Weighted clusters for the mixed-field Ising antiferromagnet on the hyperoctagon lattice, g = 3, h = 1.2

Spins 1/2 with Pauli matrices X, Y, Z sit on the infinite hyperoctagon lattice (the cubic three-coordinated net (10,3)-a). Its 3D cell has four sites (A1 to A4), and A3(0,1,0) is A3 shifted by (0,1,0) cells. Each cell's six bonds are equivalent, with J = 1: A1–A2, A1–A3(0,1,0), A1–A4(0,0,−1), A2–A3, A2–A4, A3–A4(1,0,0).
H = Σ J ZᵢZⱼ − h Σ Xᵢ − g Σ Zᵢ counts each bond once, with g = 3 and h = 1.2. Bound the ground-state energy per site, e.

Bounds are rounded outwards (lower ones down, upper ones up). Gaps and percentages come from the printed numbers.

Let z be the mean of ⟨ZZ⟩ over the bonds, x that of ⟨X⟩ over the sites and m that of ⟨Z⟩ over the sites. Then e = 1.5 z − 1.2 x − 3m. A site's X term anticommutes with its half of its bonds plus its Z term, of norm 4.5. Their squares add, so e ≥ −√(1.2² + 4.5²) ≥ −4.6573.

Any state bounds e from above. These repeat a unit along the given cell vectors, perhaps with commuting or disjoint gates on top, so that interval arithmetic can evaluate them on the infinite lattice.
optimized unit | repeated by | e ≤
eight unentangled spins | (1,1,0) (1,0,1) (0,1,1) | −2.2318
four spins with 6 commuting gates exp(−iθSᶻSᶻ), one a bond, in local axes | (1,0,0) (0,1,0) (0,0,1) | −2.2924
one 16-site cluster | (1,1,2) (1,−1,0) (0,1,−1) | −2.2753
one 12-site cluster joined by three 4-site gates | (1,1,2) (1,0,0) (0,1,−1) | −2.3018

For Anderson's cluster bound, spread one cell's total couplings, 6 for z, −4.8 for x and −12 for m, over the matching terms in a cluster, to make an operator W. Averaged over its symmetry copies, ⟨W⟩ = 4e in the ground state, so e ≥ λ/4 for its lowest eigenvalue λ. The weights can be tuned, and other terms added with weights that cancel over equivalent places, since neither changes that average. These are six of 27 clusters tried with tuned weights, each the best trade-off of bound and simplicity in its size range, except V, picked as a weaker contrast:
I, A1 with its three neighbours: A1, A2, A3(0,1,0), A4(0,0,−1)
II, a bond with its four neighbours: A1, A2, A3, A4, A3(0,1,0), A4(0,0,−1)
III, A1 with its three neighbours and four further sites: A1, A2, A3(0,1,0), A4(0,0,−1), A2(0,1,0), A2(0,0,−1), A3(−1,0,−1), A4(1,1,0)
IV, A1 with its three neighbours and six further sites: A1, A2, A3(0,1,0), A4(0,0,−1), A3, A4, A2(0,1,0), A2(0,0,−1), A3(−1,0,−1), A4(1,1,0)
V, a decagon: A1, A2, A3, A4(1,0,0), A2(1,0,0), A1(1,0,0), A4(1,0,−1), A3(0,0,−1), A2(0,0,−1), A4(0,0,−1)
VI, A1 with its three neighbours and eight further sites: A1, A2, A3(0,1,0), A4(0,0,−1), A2(0,1,0), A2(0,0,−1), A3(−1,0,−1), A4(1,1,0), A3, A4, A2(1,1,0), A2(−1,0,−1)

The table has certified lower bounds on e, with the number of free weights in brackets. The gap is from a row's best bound to the best trial state's energy, relative to that energy's magnitude, 2.3018.
cluster | sites | bonds | equal weights | tuned weights | added pair terms | added three-site terms | gap | seconds
I | 4 | 3 | −3.1708 | −2.3262 (2) | −2.3262 (3) | none free | 1.1% | <0.1
II | 6 | 5 | −2.7015 | −2.3150 (3) | −2.3105 (12) | −2.3105 (30) | 0.38% | 0.3
III | 8 | 7 | −2.8135 | −2.3110 (11) | −2.3052 (56) | −2.3047 (256) | 0.13% | 19
IV | 10 | 9 | −2.9110 | −2.3091 (5) | −2.3049 (21) | −2.3046 (97) | 0.12% | 18
V | 10 | 10 | −2.3341 | −2.3341 (6) | −2.3341 (35) | −2.3341 (175) | 1.4% | 1
VI | 12 | 11 | −2.7263 | −2.3083 (17) | not run | not run | 0.28% | 10
On IV, tuned weights close 99% of the gap from −2.9110, added pair terms 0.69% and added three-site terms 0.049%. The 8 sites of III beat the 10 of V by 0.0294.

Number the sites of II from 1 to 6. Each row's terms share its weight evenly.
for | terms | equal weight | mean in a ground state of that W | tuned weight
z | 1–2 | 1.2 | −0.611 | 2.15
z | 1–5, 1–6, 2–3, 2–4 | 4.8 | −0.130 | 3.85
x | 1, 2 | −1.6 | 0.761 | −4.25
x | 3, 4, 5, 6 | −3.2 | 0.445 | −0.55
m | 1, 2 | −4 | −0.042 | −8.85
m | 3, 4, 5, 6 | −8 | 0.872 | −3.15
Equal weights let m be −0.042 on site 1 but 0.872 on the equivalent site 3. Tuning gives these two terms the weights −4.4 and −0.79, and both means become 0.546 in a mixture of the tuned W's lowest states. With these rounded weights, interval Cholesky factorization proves W ≥ −9.2600, so e ≥ −2.3150.

That optimum still tells apart operators that the lattice makes equivalent. Added terms equalize the set below, the best of up to four tried, using one of the nine further free weights.
added terms | mean beforehand | weight
Z₁Z₃, Z₁Z₄, Z₂Z₅, Z₂Z₆ | 0.377 | −0.19
Z₃Z₄, Z₅Z₆ | 0.512 | 0.19
The six earlier weights are now 2.03, 3.97, −4.52, −0.28, −8.86, −3.14. With this rounding, W ≥ −9.2443, so e ≥ −2.3111, a gain of 0.0039. The table's −2.3105 comes from a separate certificate, with all twelve free weights tuned to seven decimals.

The best lower bound is the table's entry for IV with added three-site terms, whose certificate isn't printed. So −2.3046 ≤ e ≤ −2.3018, which is 0.0700 to 0.0728 below the unentangled state's −2.2318. Diagonalizing 16 sites with periods (1,2,1) (1,0,1) (1,0,−1) gives an uncertified −2.3045.
uncertified mean | optimum of cluster IV | best trial state | difference × coefficient in e
z | 0.2003 | 0.2232 | 0.0344
x | 0.7592 | 0.7607 | −0.0018
m | 0.5646 | 0.5746 | −0.0300
The last column adds up to 0.0026, which differs from cluster IV's gap of 0.0028 owing to rounding.

Retuning cluster IV, without added terms, at other values of g gives these bounds, beside its uncertified means:
g | e ≥ | z | x | m
0 | −1.7475 | −0.82 | 0.43 | 0.00
1 | −1.7754 | −0.76 | 0.47 | 0.06
2 | −1.9057 | −0.42 | 0.67 | 0.24
4 | −2.9818 | 0.56 | 0.62 | 0.77
5 | −3.8142 | 0.77 | 0.47 | 0.88
7 | −5.6742 | 0.92 | 0.28 | 0.96
Used as a trial state at another g, the original ground state has energy e + (−m)(g − 3), which can't be below that row's bound. Since e ≤ −2.3018, g = 4 gives m ≤ (−2.9818 + 2.3018)/(−1) ≤ 0.680 and g = 2 gives m ≥ (−1.9057 + 2.3018)/1 ≥ 0.396.